Resonant atoms and molecules on the triangular lattice at filling 1

Each site of the infinite triangular lattice holds any number of atoms a and molecules b, with n = n_a + 2n_b. A site has 6 neighbours.
H = −Σ_⟨ij⟩ K_ij + Σ u_i, with K_ij = a_i†a_j + ½b_i†b_j + h.c. and u = 10n(n − 1) + 20n_b − 5(b†a² + h.c.).
Bound e, the lowest energy per site at mean density ⟨n⟩ = 1.

Bounds and percentage ranges are rounded outwards (lower ends down, upper ends up). Gaps and other percentages come from the printed numbers.

Anderson's bound writes H as a sum of overlapping cluster Hamiltonians h, each at least its lowest level. A chemical potential handles the density: replacing u by v = u − 0.2n shifts e by −0.2. Each h conserves N = Σ n, so small N can be diagonalized (levels at or near the minimum are rounded down, to certified floors). For the tail of large N, h is bounded by a sum of one-site floors, since ±K_ij ≤ n_i + n_j, and b†a² + h.c. ≤ 4n_b + ¼n_a(n_a − 1) gives u ≥ −(35/4)n + (35/4)n².
A bond has h = −K₁₂ + (1/6)(v₁ + v₂). On |b, 0⟩, |a, a⟩, |a², 0⟩ (symmetrized) it is [6.1, 0, −(5/6)√2; 0, −1/15, −2; −(5/6)√2, −2, 49/15]. For N = 0…2 the lowest levels are 0, −1.033, −1.0396. For whole n the floor is (35/24)n² − (299/120)n ≥ 2n − 3.15 on each end, so h ≥ 2N − 6.3, which is at least −0.3 from N = 3 on. So e ≥ 0.2 + 3 × (−1.0396) ≥ −2.919.

For the star of bonds around a site, let h be 0.6u − 3.65n at the centre, plus the mean of 0.4u − 1.27n − 3K over its 6 neighbours. For N = 0…10 the lowest levels are 0, −4.042, −4.857, −5.492, −5.977, −6.321, −6.512, −6.5162, −6.248, −5.755, −5.071, and none is below −4.209 from there to N = 14. For whole n the floor is 5.25n² − 11.9n ≥ n − 7.65 on the centre and (7/12)n² − 1.295n ≥ n − 677/300 on each of 6 tips, so h ≥ N − 21.19, which is at least −6.19 from N = 15 on. The stars add up to H with u replaced by u − 4.92n, so e ≥ 4.92 − 6.5162 ≥ −1.597.

Trial states bound e from above. The best Gutzwiller product of one-site states that was found has probabilities P(0), P(1), … ≈ 0.137, 0.729, 0.130, 0.004, <0.001, … with |⟨a⟩| = 0.78 and |⟨b⟩| = 0.04. From its unrounded amplitudes, on-site energy 2.556 and hopping −3.668 give e ≤ −1.112. Products of clusters of 2 sites, holding 1/6 of the bonds, give −1.134. Those of 3 sites, holding 1/3 of the bonds, give −1.162. Those of 4 sites, holding 5/12 of the bonds, give −1.176.

In the table, a cluster's bonds first have equal weights within a class, each with its share of its ends. Then each u, n and bond gets its own weight. The chemical potential is optimized for every entry. Sectors up to the listed N are certified one by one, on symmetric states, which hold the lowest level by Perron–Frobenius. A star's rim is the bonds among its tips. Gaps from the reweighted bounds to −1.176 are relative to T = 3.67, the size of the hopping energy in the cluster product.
clusters | sites | N ≤ | states in the largest sector | e ≥ (equal) | e ≥ (reweighted) | gap | seconds
bonds | 2 | 18 | 195 | −2.919 | −2.919 | 47% | 0.1
pairs of adjacent bonds | 3 | 6 | 66 | −2.356 | −2.288 | 30% | 0.1
triangles | 3 | 6 | 27 | −2.281 | −2.281 | 30% | 0.04
two triangles on one bond | 4 | 8 | 338 | −2.007 | −1.980 | 22% | 0.3
stars | 7 | 13 | 4264 | −1.625 | −1.597 | 11% | 0.7
stars with their rims | 7 | 13 | 47347 | −1.677 | −1.596 | 11% | 10

Once averaged over the lattice's symmetries, a state has the same ⟨n⟩, ⟨u⟩ and ⟨K⟩ throughout each class, and reweighting exploits that. The optimum of the equally weighted stars with their rims has these uncertified averages:
part | averages | its best share of the class's u or K
α: 1 site of degree 6 | ⟨n⟩ = 1.00, ⟨u⟩ = 2.29 | 0.59
β: 6 sites of degree 3 | ⟨n⟩ = 1.00, ⟨u⟩ = 2.03 | 0.41
6 bonds α–β | ⟨K⟩ = 1.24 | 0.99
6 bonds β–β | ⟨K⟩ = 1.28 | 0.01
After reweighting, ⟨u⟩ = 2.21 on sites and ⟨K⟩ = 1.27 on bonds. Leaving the weights of n, of u or of the bonds unoptimized gives −1.655, −1.675 or −1.673. With all weights free, also making equivalent sites agree on every P(n) up to n = 4 adds nothing visible. At the reweighted optimum (−1.596) the 7-site cluster has N = 7, and P(n) ≈ 0.119, 0.764, 0.115, 0.002, <0.001, … on a site of degree 6, against 0.134, 0.736, 0.127, 0.003, <0.001, … in the cluster product. Thus −1.596 ≤ e ≤ −1.176, and the Gutzwiller bound is too high by 1.7% to 14% of T.

With the hopping scaled by s, using reweighted stars:
s | e ≥ | Gutzwiller e ≤
1/4 | −0.051 | 0.000
1/2 | −0.266 | 0.000
3/4 | −0.771 | −0.322
5/4 | −2.632 | −2.111
3/2 | −3.787 | −3.228
2 | −6.294 | −5.665
As e is concave in s, the true hopping energy at s = 1 is at least (−6.294 + 1.176)/1 = −5.118 and at most (−1.176 + 0.266)/0.5 = −1.82.